Is there a complete gap above band 2 of a rectangular lattice with plane group p2mg?

An atom in the infinite continuum has H = −∇² + V with

V = −5 cos y + 5 sin x sin 2y.

The coordinates are the phases bᵢ·r of the cell's reciprocal basis, so ∇² = ∂x² + 1.5∂y², with energies in units of ħ²b₁²/2m. Reciprocal vectors G = (h, j) have integer entries, and |G|² = h² + 1.5j². Bound Δ = min E₃(k) − max E₂(k), over the whole Brillouin zone of the primitive cell.

Bounds are rounded outwards (lower ones down, upper ones up), and squared distances are rounded up. Percentages and bounds on Δ come from the printed numbers, unless marked “before rounding” or “by slope”.

Term by term V ≥ −(5×1 + 5×1) = −10, and subdividing the cell proves V ≥ v = −8.81. Treated as separate oscillators (uncertified), the wells give Δ ≈ 3.1.

well at (in units of π) | per primitive cell | V | curvatures κ | quanta √(2κ) | lowest level
(3/2, 0.20) | 2 | −8.80 | 4.78, 34.7 | 3.09, 8.33 | −3.09
(1/2, 0.68) | 2 | −1.85 | 4.53, 23.2 | 3.01, 6.81 | 3.06

Symmetry and time reversal leave 1/4 of the zone, a quadrilateral with corners Γ = (0, 0), X = (1/2, 0), Y = (0, 1/2) and S = (1/2, 1/2), where |k|² ≤ 5/8. Plane waves up to a cutoff give upper bounds. On the rest H(k) ≥ d(G) = (|G| − |k|max)² − 8.81. If every d exceeds −1.7, subtracting Σ V|G⟩⟨G|V/(d + 1.7) over them (Schur) gives a lower matrix, whose levels below −1.7 are lower bounds at every k. Where a coarse search puts the edges, the two matrices give:

G² up to | waves | least d | E₂ at Y | E₃ at Γ
4 | 11 | (√5.5 − 0.791)² − 8.81 ≈ −6.4 | ≤ −2.03, no lower bound | ≤ −1.86, no lower bound
9 | 23 | (√10 − 0.791)² − 8.81 ≈ −3.2 | ≤ −3.19, no lower bound | ≤ −2.23, no lower bound
17.5 | 51 | (√22 − 0.791)² − 8.81 ≈ 6.4 | [−3.75, −3.62] | [−2.548, −2.527]
38.5 | 103 | (√40 − 0.791)² − 8.81 ≈ 21.8 | [−3.68098, −3.68006] | [−2.53588, −2.53547]
70 | 181 | (√73 − 0.791)² − 8.81 ≈ 51.3 | [−3.68070, −3.68067] | [−2.53572, −2.53571]

With 181 waves, the symmetry points and corners show that Δ ≤ −2.53 + 3.69 = 1.16:

k | levels for V = 0 | lower bands, roughly | E₂ | E₃
Γ | 0, 1 (×2) | −4.1 | [−3.69, −3.68] | [−2.54, −2.53]
X | 1/4 (×2), 7/4 (×4) | −4.0 | [−3.97, −3.96] | [−1.84, −1.83]
Y | 3/8 (×2), 11/8 (×4) | −4.1 | [−3.69, −3.68] | [−2.54, −2.53]
S | 5/8 (×4) | −4.0 | [−3.97, −3.96] | [−1.84, −1.83]

In between, use that H(k) − |k|² is affine in k. Cut the domain into six cells and freeze the two lowest states of each centre. Their top Ritz value is at least E₂ and convex in k, so the corners prove E₂ ≤ −3.56:

corners | top Ritz value there
Γ, Y, (1/4, 1/4) | −3.56, −3.56, −3.72
Γ, (1/4, 0), (1/4, 1/4) | −3.59, −3.76, −3.72
(1/4, 0), X, (1/4, 1/4) | −3.76, −3.92, −3.73
(1/4, 1/4), Y, (1/4, 1/2) | −3.72, −3.59, −3.76
(1/4, 1/4), (1/4, 1/2), S | −3.73, −3.76, −3.92
(1/4, 1/4), X, S | −3.75, −3.85, −3.85

For E₃, cut the domain afresh, and in each cell add to the lower matrix a large multiple of the projector on the centre's two lowest states. That has rank two, so the least eigenvalue μ is still at most E₃. For any point c, μ − |k − c|² is concave in k, so its least value at the corners bounds the whole cell. With rounded entries this gives E₃ ≥ −2.66:

corners | μ there | c | squared distance to c | least difference
Γ, Y, (1/4, 1/4) | −2.56, −2.56, −2.40 | (0, 0.25) | 0.10, 0.10, 0.07 | −2.66
Γ, (1/4, 0), (1/4, 1/4) | −2.61, −2.34, −2.35 | Γ | 0, 0.07, 0.16 | −2.61
(1/4, 0), X, (1/4, 1/4) | −2.34, −1.87, −2.34 | (0.25, 0.12) | 0.03, 0.09, 0.03 | −2.37
(1/4, 1/4), Y, (1/4, 1/2) | −2.35, −2.61, −2.34 | Y | 0.16, 0, 0.07 | −2.61
(1/4, 1/4), (1/4, 1/2), S | −2.34, −2.34, −1.87 | (0.25, 0.38) | 0.03, 0.03, 0.09 | −2.37
(1/4, 1/4), X, S | −2.36, −1.86, −1.86 | (1/4, 1/4) | 0, 0.16, 0.16 | −2.36

Conversely, E₂ ≥ −3.680691 at Y and E₃ ≤ −2.535712 at Γ, so Δ ≤ 1.144979. The slack is the distance to that, as a share of its size. Now bisect the worst cell repeatedly, each half keeping its parent's bound if that is better. Here the corner values and distances aren't rounded. For comparison, the last column uses only that √(E + 8.81) has slope at most 1 in k, with at least as many cells.

cells | max E₂ ≤ | min E₃ ≥ | Δ ≥ | slack | time | Δ ≥, by slope
2 + 2 | −3.43 | −2.73 | 0.70 | 39% | 39 ms | −2.92
6 + 6 | −3.56 | −2.65 | 0.91 | 21% | 0.2 s | −1.13
24 + 24 | −3.664 | −2.547 | 1.117 | 2.4% | 0.7 s | 0.01
100 + 100 | −3.6796 | −2.5363 | 1.1433 | 0.15% | 2.7 s | 0.66
400 + 400 | −3.680628 | −2.535714 | 1.144914 | 0.0057% | 12 s | 0.95

So 1.144914 ≤ Δ ≤ 1.144979, and the gap is complete. Before rounding, the cutoff's uncertainty in the two levels behind the upper bound makes up 30% of this interval. Discarding the cells whose bounds rule them out puts the minimum within 0.063 of Γ, up to symmetry. The oscillator estimate is about 2.7 times the gap.

The same proof at other depths gives:

V scaled by | max E₂ | min E₃ | Δ
0.25 | [0.44, 0.45] | [0.55, 0.56] | [0.10, 0.12]
0.5 | [−0.78, −0.76] | [−0.34, −0.33] | [0.42, 0.45]
0.75 | [−2.18, −2.17] | [−1.40, −1.39] | [0.77, 0.79]
1 | [−3.680691, −3.680628] | [−2.535714, −2.535712] | [1.144914, 1.144979]